Magnetization steps of spins 1/2 on an icosidodecahedron

All 30 sites have spin s = 1/2. H = Σ J Sᵢ·Sⱼ over 60 bonds:
J = 1 on the path 1–2–…–30, 1–3, 1–16, 1–17, 2–8, 2–20, 3–5, 4–14, 4–15, 5–7, 6–12, 6–13, 7–9, 8–20, 9–11, 10–21, 10–22, 11–29, 12–29, 13–27, 14–27, 15–25, 16–25, 17–19, 18–23, 18–24, 19–21, 22–30, 23–30, 24–26, 26–28, 28–30
Bound the lowest energy E(S) of each total spin. With M the total Sᶻ, which M are provably the ground state's in H − hM?

Bounds on E(S) are rounded outwards (lower ones down, upper ones up). Gaps come from the printed bounds.

The polarized state has E(15) = 60×0.25 = 15. A magnon Σ uᵢS⁻ᵢ lowers this by ε if εuᵢ = Σⱼ J sⱼ(uᵢ − uⱼ). Here Σⱼ J sⱼ is 2 on every site, which leads to ε(ε − 1)⁵(ε − 3/2)⁴(ε − 5/2)⁴(ε − 3)¹⁰(ε² − 3ε + 1)³ = 0. The largest ε is 3 (10-fold). Magnons are bosons whose hard cores and SᶻSᶻ repulsion (J > 0) only raise the energy, so E(15 − k) ≥ 15 − 3k, and ε is the saturation field. A mode with this ε has u = 1 on {1,5,8,15} and −1 on {2,4,7,16}, and 0 elsewhere. Another lives on {10,11,12,13,22,27,28,30}. No bond joins these sets, so the bound is attained for k ≤ 2, and M jumps by at least 2 at h = 3.

For S = 6, split H − 3M into solvable pieces and their symmetry images, whose minima add up to a lower bound. S(A) sums the spins on the sites A. M′ is a piece's own M:
  0.5 S(1,2,3)² − 1.5M′ is least at spin 1/2: 0.5×0.75 − 1.5×(1/2) = −0.375 [20 images]
The pieces' fields total 2×1.5 = 3 on every site. Subtract the squares' s(s+1) terms, 22.5. The sum is −20×0.375 − 22.5 = −30, so at M = S, E(S) ≥ −30 + 3S.

A moment bound minimizes ⟨H⟩ requiring only ⟨O†O⟩ ≥ 0 for spin polynomials O of a given degree (at degree 3, scalars and vectors on connected sites), and that S² acts as S(S+1) in the moments used. From degree 2 it also uses two facts about a sector's lowest state: ⟨[H, Sᵢ·Sⱼ×Sₖ]⟩ = 0, and ⟨[O, [H, O]]⟩ ≥ 0 for O = Σ c Sᵢ·Sⱼ. At S = 6 the sizes are 8 (<0.1 s), 771 (5 s) and 1800 (16 s) moments. Certified bounds on E(S), with the pieces retuned for each S:
S | multiplets | magnons ≥ | pieces ≥ | degree 1 ≥ | degree 2 ≥ | degree 3 ≥ | trial ≤
14 | 29 | 12.000 | 12.000 | −1.501 | 11.606 | 11.940 | 12.000
13 | 405 | 9.000 | 9.000 | −4.301 | 8.265 | 8.833 | 9.000
12 | 3625 | 6.000 | 6.000 | −6.901 | 5.029 | 5.770 | 6.001
11 | 23,345 | 3.000 | 3.000 | −9.301 | 1.925 | 2.744 | 3.122
10 | 115,101 | 0.000 | 0.000 | −11.501 | −1.004 | −0.207 | 0.326
9 | 451,269 | −3.000 | −3.000 | −13.501 | −3.700 | −2.975 | −2.389
8 | 1,442,025 | −6.000 | −6.000 | −15.301 | −6.098 | −5.523 | −4.771
7 | 3,817,125 | −9.000 | −9.000 | −16.901 | −8.198 | −7.790 | −6.970
6 | 8,454,225 | −12.000 | −12.000 | −18.301 | −9.993 | −9.636 | −8.839
5 | 1.6×10⁷ | −15.000 | −15.000 | −19.501 | −11.470 | −11.071 | −10.267
4 | 2.5×10⁷ | −18.000 | −15.000 | −20.501 | −12.618 | −12.143 | −11.151
3 | 3.2×10⁷ | −21.000 | −15.000 | −21.301 | −13.437 | −12.903 | −11.992
2 | 3.3×10⁷ | −24.000 | −15.000 | −21.901 | −13.956 | −13.394 | −12.509
1 | 2.6×10⁷ | −27.000 | −15.000 | −22.301 | −14.240 | −13.670 | −12.900
0 | 9,694,845 | −30.000 | −15.000 | −22.501 | −14.356 | −13.782 | −13.106

Relative to the spectrum's width, about 15 + 13.106 = 28.106, the worst gaps to the trial energies are 60% for magnons (at S = 0), 17% for pieces (at S = 5), 48% for degree 1 (at S = 14), 5.2% for degree 2 (at S = 4) and 3.5% for degree 3 (at S = 4).

M = S is lowest wherever its trial energy − hS is below the lower bound − hS′ of every other spin S′. That proves no step below saturation.